Anisotropic chiral two-photon Rabi model with a Stark term: bounds on ⟨σz⟩

A doublet (σz = ±1, σ₊ = σ₋† = |↑⟩⟨↓|) couples to untruncated oscillators a and b. In units of a's quantum,
H = a†a + 2b†b + 1.5σz + 0.5σz a†a + 0.1(a²σ₊ + a†²σ₋) + 0.2(b†²σ₊ + b²σ₋).
Enclose ⟨σz⟩ in the lowest of the states that H connects to |0,0,↑⟩ (no quanta in a, none in b).

Bounds are rounded outwards (lower ones down, upper ones up), and pivots are rounded down. Widths come from the printed numbers.

b²σ₋ annihilates |0,0,↑⟩, and a†²σ₋ and b†²σ₊ alternately generate |0,0,↑⟩, |2,0,↓⟩, |2,2,↑⟩, |4,2,↓⟩, |4,4,↑⟩, …. In this chain d(n) = ⟨n|H|n⟩ and β(n) = ⟨n−1|H|n⟩², counting sites from 0.
|2j,2j,↑⟩: d(2j) = 2j + 2(2j) + 1.5 + 0.5(2j) = 7j + 1.5, β(2j) = 0.04(2j)(2j−1).
|2j+2,2j,↓⟩: d(2j+1) = (2j+2) + 2(2j) − 1.5 − 0.5(2j+2) = 5j − 0.5, β(2j+1) = 0.01(2j+2)(2j+1).
Thus d = 1.5, −0.5, 8.5, 4.5, 15.5, 9.5, 22.5, 14.5, … and β = 0, 0.02, 0.08, 0.12, 0.48, 0.3, 1.2, 0.56, ….

The lowest state is a trial state for H + εσz, whose lowest level therefore obeys E(ε) ≤ E(0) + ε⟨σz⟩. So E(0) is needed from above, and E(±ε) from below. The state ψ = (7, −100, 3) has Σψ² = 10058 and Σdψ² = 73.5 − 5000 + 76.5 = −4850, and the links subtract 2(700√0.02 + 300√0.08) ≥ 367.6, so ⟨H⟩ ≤ (−4850 − 367.6)/10058 ≤ −0.5187. Its own value of σz, (49 − 10000 + 9)/10058 ≈ −0.988, is no bound.

For ε = 0.05, d(2j) = 7j + 1.55 and d(2j+1) = 5j − 0.55. For any weight q > 0, a link can lower the energy by at most qψ(n)² + (β/q)ψ(n−1)², by a completed square. So H ≥ diag R, with R(n) = d(n) − q(n) − β(n+1)/q(n+1) and q(0) = 0. The weights q(2j) = 3.2(2j) and q(2j+1) = 2j+2 give
R(2j) = 7j + 1.55 − 3.2(2j) − 0.01(2j+1) = 0.58j + 1.54,
R(2j+1) = 5j − 0.55 − (2j+2) − 0.0125(2j+1) = 2.975j − 2.5625.
Beyond site 3, R(n) ≥ R(4) = 2.7 ≥ x = −0.5683, so there the pivots of H − x, eliminated inwards by p(n) = d(n) − x − β(n+1)/p(n+1), are at least q(n). From q(4) = 12.8, rounding down:
p(3): 5.0183 − 0.48/12.8 → 4.9808
p(2): 9.1183 − 0.12/4.9808 → 9.0942
p(1): 0.0183 − 0.08/9.0942 → 0.0095
p(0): 2.1183 − 0.02/0.0095 → 0.013
All are positive, so E(0.05) ≥ −0.5683.

For ε = −0.05, d(2j) = 7j + 1.45 and d(2j+1) = 5j − 0.45. The same q gives R(2j) = 0.58j + 1.44 and R(2j+1) = 2.975j − 2.4625. Beyond site 3, R(n) ≥ R(4) = 2.6 ≥ x = −0.4695, and from q(4) = 12.8:
p(3): 5.0195 − 0.48/12.8 → 4.982
p(2): 8.9195 − 0.12/4.982 → 8.8954
p(1): 0.0195 − 0.08/8.8954 → 0.0105
p(0): 1.9195 − 0.02/0.0105 → 0.0147
So E(−0.05) ≥ −0.4695.

Hence ⟨σz⟩ ≥ (−0.5683 + 0.5187)/0.05 = −0.992 and ⟨σz⟩ ≤ (−0.5187 + 0.4695)/0.05 = −0.984. With more digits in the energies:
last site kept | ε | lower | upper | width/range of σz
1 | ±0.1 | −1.12 | −0.86 | 0.13
1 | ±0.01 | −2.24 | 0.26 | 1.3
1 | ±0.001 | −13.5 | 11.5 | 13
3 | ±0.1 | −0.9892 | −0.9871 | 0.0011
3 | ±0.01 | −0.98840 | −0.98815 | 1.3e-4
3 | ±0.001 | −0.98847 | −0.98808 | 2.0e-4
5 | ±0.1 | −0.9892 | −0.9871 | 0.0011
5 | ±0.01 | −0.98838 | −0.98817 | 1.1e-4
5 | ±0.001 | −0.988288 | −0.988266 | 1.1e-5

The curvature −E″(0) ≈ 0.020 adds about 0.020|ε| to the width at small ε, while errors in the energies are divided by |ε|. From the row with last site 5 and ε = ±0.001, −0.988288 ≤ ⟨σz⟩ ≤ −0.988266.